Delsarte–Yudin bounds for 96 pure states on ℂP⁵ with the Riesz repulsion 1/r⁶

N = 96 pure states of a system with 6 levels act as classical particles. Unit vectors x and y have the distance r = √(1 − |⟨x,y⟩|²). The energy E sums 1/r⁶ over all 4560 pairs, and E₀ is its minimum.

Bounds are rounded outwards (lower ones down, upper ones up). Gaps come from the printed bounds, and shares of the gap are rounded so that they add up.

With t = |⟨x,y⟩|², a pair has f(t) = 1/(1 − t)³. The zonal polynomials of ℂP⁵ are P₁ = (6t − 1)/5, P₂ = (28t² − 14t + 1)/15, P₃ = (120t³ − 108t² + 24t − 1)/35, P₄ = (495t⁴ − 660t³ + 270t² − 36t + 1)/70, … By the addition theorem, each structure factor S_k = 1 + (1/48) Σ_pairs P_k(t) is a sum of squares. For h = Σ c_k P_k,
E = 4608 c₀ − 48 h(1) + Σ_pairs (f − h) + 48 Σ_(k≥1) c_k S_k,
so E₀ ≥ 4608 c₀ − 48 h(1) if h ≤ f and c₁, c₂, … ≥ 0.

Where should h touch f? The uniform moments are ⟨t^j⟩ = 1/6, 1/21, 1/56, … If S₁ to S_m vanished, a particle's 95 partners would have Σ t^j = 96⟨t^j⟩ − 1 = 15, 25/7, 5/7, … up to j = m. Rule m, the Gauss or Radau quadrature for these sums, puts w partners at each root t of a polynomial. As f's derivatives are nonnegative, its Hermite interpolant there is an h ≤ f. Each has c_k ≥ 0, and proves E₀ ≥ 48 Σ w f. The last column is the rule's own 1 + Σ w P_(m+1)(t), which no real configuration can make negative. All entries are calculated from the unrounded t and w.
m | polynomial | t (w) | f(t) | lower bound | S_(m+1)
1 | 19t − 3 | 3/19 (95) | 1.675 | 7635 | −2.2
2 | t(21t − 5) | 0 (32), 5/21 (63) | 1.000, 2.261 | 8373.2 | 0.47
At m = 3, 56t² − 7t − 1 has a root outside (0, 1). Rule 2 has S₄ = 1.8, S₅ = 0.48, S₆ = 1.2, S₇ = 0.97, S₈ = 1.0, and nothing negative up to k = 14, so by duality those degrees add nothing.

For an explicit h of degree 2, round the nodes to 0, 0.25, 0.25 (doubled where h is tangent). Calculated unrounded and shown to 4 decimals, f's divided differences are
order 0: 1, 2.3704, 2.3704
order 1: 5.4815, 9.4815
order 2: 16
h = 1 + 5.4815t + 16t(t − 0.25)
= 1 + 1.4815t + 16t²
= 2.0088 + 7.9012 P₁ + 8.5714 P₂.
Here f − h = t(t − 0.25)² f⁽³⁾(ξ)/6 ≥ 0, h(1) = 18.481 and E₀ ≥ 8369.

The best of 1000 numerical descents has, numerically, 64 kinds of site, with t from 0 to 0.371. Its verified energy gives 8373.2 ≤ E₀ ≤ 8424.9. Random positions average 11400, so the correlation energy (the amount that the upper bound saves) is 2975. Relative to the correlation energy, the gap is 27% at degree 1 and 1.7% at 2.

Of the remaining gap of 51.7, Σ (f − h) supplies 64.8% (all shares are uncertified, and from unrounded values). Here the trial's pairs are assigned to the relaxed optimum's nearest shell in t:
r | partners, relaxed | partners, trial | share of gap
0.873 | 63.0 | 62.46 | 48.9%
1.000 | 32.0 | 32.54 | 15.9%
The S_k supply 35.2%. Forbidding P_k at degree 2 adds the last column to the relative gap. A 0 means zero within the solvers' tolerance.
k | c_k | relaxed S_k | trial S_k | share of gap | loss
1 | 7.72 | 0 | 0.0096 | 6.8% | 128%
2 | 8.11 | 0 | 0.038 | 28.4% | 25%

No slack term can exceed the gap, so a ground state has every r ≥ 0.5 (by interval bounds on the last f − h; the trial's least is 0.793) and S₁ ≤ 51.7/(48c₁) ≤ 0.14.